Rotating before bounding: the XXZ model on a triangle

Each site has a spin ½ with Pauli matrices X, Y, Z, and a string is a product of these. Enclose the lowest eigenvalue E₀ of
  (a) H = −X₁X₂ − Y₁Y₂ − X₁X₃ − Y₁Y₃ − X₂X₃ − Y₂Y₃ + Z₁Z₂ + Z₁Z₃ + Z₂Z₃
  (b) H = −3X₁X₂ − 3Y₁Y₂ − 3X₁X₃ − 3Y₁Y₃ − 3X₂X₃ − 3Y₂Y₃ − Z₁Z₂ − Z₁Z₃ − Z₂Z₃

Bounds, including intermediate ones, are rounded outwards (lower ones down, upper ones up). Percentages come from the rounded numbers as printed.

(a) A sum Σ aP of mutually anticommuting strings squares to Σ a², so it is at least −√(Σ a²). Splitting the terms into such groups,
  −X₁X₂ + Z₁Z₃ − Y₂Y₃ ≥ −√(1 + 1 + 1) = −√3
  Z₁Z₂ − X₂X₃ − Y₁Y₃ ≥ −√(1 + 1 + 1) = −√3
  −Y₁Y₂ − X₁X₃ + Z₂Z₃ ≥ −√(1 + 1 + 1) = −√3
and E₀ ≥ −3√3 ≥ −5.1962.

A unitary U = exp(iθG/2) keeps the spectrum but changes this bound, so G and θ can be chosen to improve it. A string P that anticommutes with G becomes U†PU = cP + i·sPG, where c = cos θ and s = sin θ. G = Y₁X₂Z₃ with c = 0.6, s = −0.8 sends
  −X₁X₂ → −0.6X₁X₂ − 0.8Z₁Z₃, −Y₁Y₂ → −0.6Y₁Y₂ + 0.8Z₂Z₃, −Y₁Y₃ → −0.6Y₁Y₃ − 0.8X₂X₃, −X₂X₃ → −0.6X₂X₃ + 0.8Y₁Y₃, Z₁Z₃ → 0.6Z₁Z₃ − 0.8X₁X₂, Z₂Z₃ → 0.6Z₂Z₃ + 0.8Y₁Y₂
and gives H′ = −1.4X₁X₂ − 0.2Z₁Z₃ + 0.2Y₁Y₂ + 1.4Z₂Z₃ − X₁X₃ + 0.2Y₁Y₃ − 1.4X₂X₃ − Y₂Y₃ + Z₁Z₂.
G = Z₁Y₂X₃ with c = 0.6, s = −0.8 sends
  −0.2Z₁Z₃ → −0.12Z₁Z₃ − 0.16Y₂Y₃, 0.2Y₁Y₂ → 0.12Y₁Y₂ + 0.16X₁X₃, −X₁X₃ → −0.6X₁X₃ + 0.8Y₁Y₂, −1.4X₂X₃ → −0.84X₂X₃ − 1.12Z₁Z₂, −Y₂Y₃ → −0.6Y₂Y₃ + 0.8Z₁Z₃, Z₁Z₂ → 0.6Z₁Z₂ − 0.8X₂X₃
and gives H″ = −1.4X₁X₂ + 0.68Z₁Z₃ − 0.76Y₂Y₃ + 0.92Y₁Y₂ − 0.44X₁X₃ + 1.4Z₂Z₃ + 0.2Y₁Y₃ − 1.64X₂X₃ − 0.52Z₁Z₂.

Grouping again,
  −1.4X₁X₂ + 1.4Z₂Z₃ + 0.2Y₁Y₃ ≥ −1.99
  −0.52Z₁Z₂ − 0.44X₁X₃ − 0.76Y₂Y₃ ≥ −1.021
  0.92Y₁Y₂ − 1.64X₂X₃ + 0.68Z₁Z₃ ≥ −2
so E₀ ≥ −5.011.

For an upper bound, use the original H and take the state (unnormalized, with Z = 1 on ↑):
  |↑↓↓⟩ + |↓↑↓⟩ + |↓↓↑⟩ on sites 1, 2 and 3, with ⟨X₁X₂⟩ = ⟨X₁X₃⟩ = ⟨Y₁Y₂⟩ = ⟨Y₁Y₃⟩ = ⟨X₂X₃⟩ = ⟨Y₂Y₃⟩ = 2/3, ⟨Z₁Z₂⟩ = ⟨Z₁Z₃⟩ = ⟨Z₂Z₃⟩ = −1/3
This gives ⟨H⟩ = −2/3 − 2/3 − 2/3 − 2/3 − 2/3 − 2/3 − 1/3 − 1/3 − 1/3 = −5.

Hence −5.011 ≤ E₀ ≤ −5, a gap of 0.22% of the trial energy's depth below the spectrum's mean (at 0). Numerically (uncertified) E₀ ≈ −5.0000, so the lower bound has all of the slack.

(b) Grouping the terms,
  −3X₁X₂ − Z₁Z₃ − 3Y₂Y₃ ≥ −√(9 + 1 + 9) = −√19
  −Z₁Z₂ − 3X₂X₃ − 3Y₁Y₃ ≥ −√(1 + 9 + 9) = −√19
  −3Y₁Y₂ − 3X₁X₃ − Z₂Z₃ ≥ −√(9 + 9 + 1) = −√19
and E₀ ≥ −3√19 ≥ −13.0767.

G = Y₁Z₂X₃ with c = 0.6, s = −0.8 sends
  −3Y₁Y₂ → −1.8Y₁Y₂ − 2.4X₂X₃, −3X₁X₃ → −1.8X₁X₃ − 2.4Z₁Z₂, −3Y₁Y₃ → −1.8Y₁Y₃ + 2.4Z₂Z₃, −3X₂X₃ → −1.8X₂X₃ + 2.4Y₁Y₂, −Z₁Z₂ → −0.6Z₁Z₂ + 0.8X₁X₃, −Z₂Z₃ → −0.6Z₂Z₃ − 0.8Y₁Y₃
and gives H′ = −3X₁X₂ + 0.6Y₁Y₂ − 4.2X₂X₃ − X₁X₃ − 3Z₁Z₂ − 2.6Y₁Y₃ + 1.8Z₂Z₃ − 3Y₂Y₃ − Z₁Z₃.
G = Z₁X₂Y₃ with c = 0.6, s = −0.8 sends
  −3X₁X₂ → −1.8X₁X₂ + 2.4Y₁Y₃, −4.2X₂X₃ → −2.52X₂X₃ − 3.36Z₁Z₃, −3Z₁Z₂ → −1.8Z₁Z₂ − 2.4Y₂Y₃, −2.6Y₁Y₃ → −1.56Y₁Y₃ − 2.08X₁X₂, −3Y₂Y₃ → −1.8Y₂Y₃ + 2.4Z₁Z₂, −Z₁Z₃ → −0.6Z₁Z₃ + 0.8X₂X₃
and gives H″ = −3.88X₁X₂ + 0.84Y₁Y₃ + 0.6Y₁Y₂ − 1.72X₂X₃ − 3.96Z₁Z₃ − X₁X₃ + 0.6Z₁Z₂ − 4.2Y₂Y₃ + 1.8Z₂Z₃.

Grouping again,
  −3.88X₁X₂ − 3.96Z₁Z₃ − 4.2Y₂Y₃ ≥ −6.956
  0.6Z₁Z₂ − 1.72X₂X₃ + 0.84Y₁Y₃ ≥ −2.006
  0.6Y₁Y₂ − X₁X₃ + 1.8Z₂Z₃ ≥ −2.145
so E₀ ≥ −11.107.

For an upper bound, use the original H and take the state:
  |↑↓↓⟩ + |↓↑↓⟩ + |↓↓↑⟩ on sites 1, 2 and 3, with ⟨X₁X₂⟩ = ⟨X₁X₃⟩ = ⟨Y₁Y₂⟩ = ⟨Y₁Y₃⟩ = ⟨X₂X₃⟩ = ⟨Y₂Y₃⟩ = 2/3, ⟨Z₁Z₂⟩ = ⟨Z₁Z₃⟩ = ⟨Z₂Z₃⟩ = −1/3
This gives ⟨H⟩ = −3·(2/3) − 3·(2/3) − 3·(2/3) − 3·(2/3) − 3·(2/3) − 3·(2/3) + 1/3 + 1/3 + 1/3 = −11.

Hence −11.107 ≤ E₀ ≤ −11, a gap of 0.97% of the trial energy's depth below the spectrum's mean (at 0). Numerically E₀ ≈ −11.0000, so the lower bound has all of the slack.